Building Bazley's bound for ¹Σg⁺, ³Σu⁺ and ¹Σu⁺ in two electrons on six charges 1/3 (line, R = 5 bohr)

Two electrons move in the continuum around fixed point charges: X(1), X(2), X(3), X(4), X(5) and X(6) lie on a line in that order, with spacing R, where R = 5. In atomic units Ĥ = h₁ + h₂ + 1/r₁₂, with h = −∇²/2 − (1/3)/r_X(1) − (1/3)/r_X(2) − (1/3)/r_X(3) − (1/3)/r_X(4) − (1/3)/r_X(5) − (1/3)/r_X(6). Energies omit the Coulomb energy among the centres, 5·(1/9)/5 + 4·(1/9)/10 + 3·(1/9)/15 + 2·(1/9)/20 + (1/9)/25 ≈ 0.193. The point group is D∞h, of whose rotations about the z axis only multiples of 45° are used to sort the states. In each of the sectors ¹Σg⁺ (totally symmetric), ³Σu⁺ (transforming like z) and ¹Σu⁺, the levels are E₀ ≤ E₁ ≤ …, with each multiplet counted once. Which configurations carry the lower bound on E₀?

Bounds are rounded outwards (lower ones down, upper ones up), and M's diagonal is rounded up with a margin. Gaps and percentages come from the printed numbers.

The states of h below −0.095 are counted by the eigenvalues above 1 of its Birman–Schwinger kernel. Expanding that in 1224 Sturmians, with a bound on the rest, shows that eigenvalue number 24 is at most 0.998, so there are only 23: 5×σg + 4×σu + 3×πu + 2×πg + δg + δu. Gaussian orbitals |i⟩ approximate those, and σu + σg more allow for correlation. Bounds on their residuals prove h ≥ Σ eᵢ|i⟩⟨i| − 0.095(1 − P), where P projects on all 25. These are the main ones used below, with their radius about the centre of charge, their mean inverse distance from each kind of centre (which shows where they sit) and their e:

orbital | √⟨r²⟩ | ⟨1/r_X(1)⟩ | ⟨1/r_X(2)⟩ | ⟨1/r_X(3)⟩ | e
1σg | 5.19 | 0.09 | 0.17 | 0.29 | −0.2880
1σu | 7.74 | 0.12 | 0.22 | 0.19 | −0.2616
2σg | 9.22 | 0.15 | 0.20 | 0.16 | −0.2318
2σu | 10.2 | 0.17 | 0.14 | 0.18 | −0.1986
1πu | 7.5 | 0.08 | 0.12 | 0.16 | −0.1743
3σg | 12 | 0.18 | 0.15 | 0.13 | −0.1619
1πg | 9.9 | 0.09 | 0.13 | 0.12 | −0.1505
4σg | 9.7 | 0.07 | 0.10 | 0.14 | −0.1435
3σu | 12 | 0.13 | 0.17 | 0.16 | −0.1326
4σu | 12 | 0.09 | 0.10 | 0.11 | −0.1218

Without repulsion a configuration has its bare energy, the sum of its e. A state with an electron outside P is only known to lie above −0.2880 − 0.095 = −0.3830, a ceiling on every bound from these orbitals. Bazley's projection restores part of the repulsion: by Cauchy–Schwarz, 1/r₁₂ is at least the operator that is (Q r₁₂ Q)⁻¹ on a set Q of configurations and 0 elsewhere, so that replacement lowers every level. A bound is set either by an eigenvalue of the matrix inside Q or by something left outside. Q starts from the lowest configuration. Each later step adds the lowest one outside if that holds the bound down, and otherwise the one that gains most at that step. The first few give a certificate: with their bare energies D on a diagonal and a rounded matrix M ≥ Q r₁₂ Q, completing squares in D + M⁻¹ − x leaves as many negative ones as there are eigenvalues below x. That is done with the exact M⁻¹ and shown rounded, without terms under 0.0005, and rounding M and x can leave it a little below the table's row for the same configurations. The conclusions use each table's last row, and not these short certificates.

¹Σg⁺ has 6·7/2 (σg⊗σg) + 5·6/2 (σu⊗σu) + 3·4/2 (πu⊗πu) + 2·3/2 (πg⊗πg) + 1·2/2 (δg⊗δg) + 1·2/2 (δu⊗δu) = 47 configurations. From above, 256 correlated Gaussians give −0.4591, which leaves 0.1169 to recover from bare (1σg)².

added to Q | its bare energy | bound set by | E₀ ≥ | recovered
(1σg)² | −0.2880 − 0.2880 = −0.5760 | (1σu)² | −0.5232 | 45.2%
(1σu)² | −0.2616 − 0.2616 = −0.5232 | 1σg 2σg | −0.5198 | 48.1%
1σg 2σg | −0.2880 − 0.2318 = −0.5198 | (2σg)² | −0.4636 | 96.2%
(2σg)² | −0.2318 − 0.2318 = −0.4636 | Q's matrix | −0.4611 | 98.3%
(1πu)² | −0.1743 − 0.1743 = −0.3486 | Q's matrix | −0.4611 | 98.3%
1σg 4σg | −0.2880 − 0.1435 = −0.4315 | Q's matrix | −0.4610 | 98.4%
1σg 3σg | −0.2880 − 0.1619 = −0.4499 | Q's matrix | −0.4610 | 98.4%
all 47 |  | Q's matrix | −0.4609 | 98.5%

For the first five, with x = −0.462:

rows of M | rows of M⁻¹, to four decimals | diagonal of D + M⁻¹ − x
6.56  −2.10  2.04  −0.43  −0.68 | 0.1750  0.0340  −0.0293  0.0179  0.0131 | 0.0610
−2.10  9.53  −3.23  −2.79  −0.12 | 0.0340  0.1339  0.0363  0.0312  0.0040 | 0.0727
2.04  −3.23  9.11  1.04  0.07 | −0.0293  0.0363  0.1297  −0.0041  −0.0026 | 0.0719
−0.43  −2.79  1.04  11.25  −0.05 | 0.0179  0.0312  −0.0041  0.0977  0.0022 | 0.0961
−0.68  −0.12  0.07  −0.05  9.60 | 0.0131  0.0040  −0.0026  0.0022  0.1052 | 0.2186

The quadratic form is about 0.219(v₅ + 0.060v₁ + 0.018v₂ − 0.012v₃ + 0.010v₄)² + 0.0961(v₄ + 0.185v₁ + 0.324v₂ − 0.043v₃)² + 0.0717(v₃ − 0.395v₁ + 0.525v₂)² + 0.0457(v₁ + 0.940v₂)² + 0.0024v₂². Outside Q nothing is below 1σu 2σu at −0.4602, so E₀ ≥ −0.462, against the table's −0.4611. Ignoring everything outside Q, (1σg)² alone, with its own ⟨r₁₂⟩, would give the false −0.5760 + 1/6.541 ≈ −0.423.

³Σu⁺ has 6·5 (σg⊗σu) + 3·2 (πu⊗πg) + 1·1 (δg⊗δu) = 37 configurations. From above, 256 correlated Gaussians give −0.4586, which leaves 0.0910 to recover from bare 1σg 1σu.

added to Q | its bare energy | bound set by | E₀ ≥ | recovered
1σg 1σu | −0.2880 − 0.2616 = −0.5496 | 1σu 2σg | −0.4934 | 61.8%
1σu 2σg | −0.2616 − 0.2318 = −0.4934 | 1σg 2σu | −0.4866 | 69.2%
1σg 2σu | −0.2880 − 0.1986 = −0.4866 | Q's matrix | −0.4606 | 97.8%
1πu 1πg | −0.1743 − 0.1505 = −0.3248 | Q's matrix | −0.4605 | 97.9%
1σu 4σg | −0.2616 − 0.1435 = −0.4051 | Q's matrix | −0.4605 | 97.9%
1σg 4σu | −0.2880 − 0.1218 = −0.4098 | Q's matrix | −0.4605 | 97.9%
1σu 3σg | −0.2616 − 0.1619 = −0.4235 | Q's matrix | −0.4605 | 97.9%
all 37 |  | Q's matrix | −0.4605 | 97.9%

For the first four, with x = −0.462:

rows of M | rows of M⁻¹, to four decimals | diagonal of D + M⁻¹ − x
10.51  −3.16  1.72  −0.47 | 0.1043  0.0230  −0.0129  0.0039 | 0.0167
−3.16  13.27  −1.94  −0.09 | 0.0230  0.0825  0.0115  0.0014 | 0.0511
1.72  −1.94  10.47  0.00 | −0.0129  0.0115  0.0998  −0.0004 | 0.0752
−0.47  −0.09  0.00  13.23 | 0.0039  0.0014  −0.0004  0.0757 | 0.2129

The quadratic form is about 0.213(v₄ + 0.018v₁ + 0.006v₂ − 0.002v₃)² + 0.0752(v₃ − 0.171v₁ + 0.153v₂)² + 0.0494(v₂ + 0.505v₁)² + 0.0019v₁². Outside Q nothing is below 2σg 2σu at −0.4304, so E₀ ≥ −0.462, against the table's −0.4605. Ignoring everything outside Q, 1σg 1σu alone, with its own ⟨r₁₂⟩, would give the false −0.5496 + 1/10.49 ≈ −0.454. Using only M's diagonal would give −0.454, which is 0.0046 above the upper bound.

¹Σu⁺ has 6·5 (σg⊗σu) + 3·2 (πu⊗πg) + 1·1 (δg⊗δu) = 37 configurations. From above, 256 correlated Gaussians give −0.4242, which leaves 0.1254 to recover from bare 1σg 1σu.

added to Q | its bare energy | bound set by | E₀ ≥ | recovered
1σg 1σu | −0.2880 − 0.2616 = −0.5496 | 1σu 2σg | −0.4934 | 44.8%
1σu 2σg | −0.2616 − 0.2318 = −0.4934 | 1σg 2σu | −0.4866 | 50.2%
1σg 2σu | −0.2880 − 0.1986 = −0.4866 | 2σg 2σu | −0.4304 | 95.1%
2σg 2σu | −0.2318 − 0.1986 = −0.4304 | Q's matrix | −0.4261 | 98.5%
1πu 1πg | −0.1743 − 0.1505 = −0.3248 | Q's matrix | −0.4260 | 98.6%
1σg 3σu | −0.2880 − 0.1326 = −0.4206 | Q's matrix | −0.4259 | 98.6%
1σu 3σg | −0.2616 − 0.1619 = −0.4235 | Q's matrix | −0.4259 | 98.6%
all 37 |  | Q's matrix | −0.4258 | 98.7%

For the first five, with x = −0.427:

rows of M | rows of M⁻¹, to four decimals | diagonal of D + M⁻¹ − x
6.30  −1.40  2.31  −0.33  −0.69 | 0.1792  0.0231  −0.0357  0.0148  0.0134 | 0.0566
−1.40  7.70  −2.81  −1.75  −0.12 | 0.0231  0.1534  0.0351  0.0286  0.0035 | 0.0870
2.31  −2.81  10.11  0.79  0.05 | −0.0357  0.0351  0.1172  −0.0050  −0.0028 | 0.0576
−0.33  −1.75  0.79  8.68  −0.04 | 0.0148  0.0286  −0.0050  0.1220  0.0020 | 0.1186
−0.69  −0.12  0.05  −0.04  9.59 | 0.0134  0.0035  −0.0028  0.0020  0.1053 | 0.2075

The quadratic form is about 0.208(v₅ + 0.065v₁ + 0.017v₂ − 0.013v₃ + 0.009v₄)² + 0.119(v₄ + 0.124v₁ + 0.241v₂ − 0.042v₃)² + 0.0801(v₂ + 0.242v₁ + 0.454v₃)² + 0.0493(v₁ − 0.888v₃)² + 0.0021v₃². Outside Q nothing is below 1σu 3σg at −0.4235, so E₀ ≥ −0.427, against the table's −0.4260. Ignoring everything outside Q, 1σg 1σu alone, with its own ⟨r₁₂⟩, would give the false −0.5496 + 1/6.284 ≈ −0.390.

Taking out of the full Q every configuration with an orbital of one symmetry lowers the bounds by:

orbitals | ¹Σg⁺ | ³Σu⁺ | ¹Σu⁺
σg | 0.1151 (to bare (1σg)²) | 0.0891 (to bare 1σg 1σu) | 0.1238 (to bare 1σg 1σu)
σu | 0.0623 (to bare (1σu)²) | 0.0891 (to bare 1σg 1σu) | 0.1238 (to bare 1σg 1σu)
πu | 0.0001 | under 0.0001 | 0.0002
πg | under 0.0001 | under 0.0001 | 0.0002
δg | under 0.0001 | under 0.0001 | under 0.0001
δu | under 0.0001 | under 0.0001 | under 0.0001

The full bounds took 22 s. In the vector that attains each (uncertified), the slack comes from the projected repulsion and from replacing h by e. Those two parts reach from the unrounded bound up to that vector's own true energy, and so need not add up to the gap to the Gaussians' upper bound. That gap is also given relative to the ionization energy (the ion's ground energy, from a separate trial function, less this level's upper bound: −0.287 + 0.459 = 0.172 for ¹Σg⁺, −0.287 + 0.458 = 0.171 for ³Σu⁺, −0.287 + 0.424 = 0.137 for ¹Σu⁺).

sector | leading weights | true − projected repulsion | ⟨h₁ + h₂⟩ − bare | gap
¹Σg⁺ | (1σu)² 0.351, (1σg)² 0.322, 1σg 2σg 0.293 | 0.0765 − 0.0763 = 0.0002 | 0.0016 | 0.0018 (1.0%)
³Σu⁺ | 1σg 1σu 0.747, 1σu 2σg 0.203, 1σg 2σu 0.048 | 0.0747 − 0.0745 = 0.0002 | 0.0016 | 0.0019 (1.1%)
¹Σu⁺ | 1σg 2σu 0.423, 1σg 1σu 0.350, 1σu 2σg 0.197 | 0.0827 − 0.0823 = 0.0004 | 0.0014 | 0.0016 (1.2%)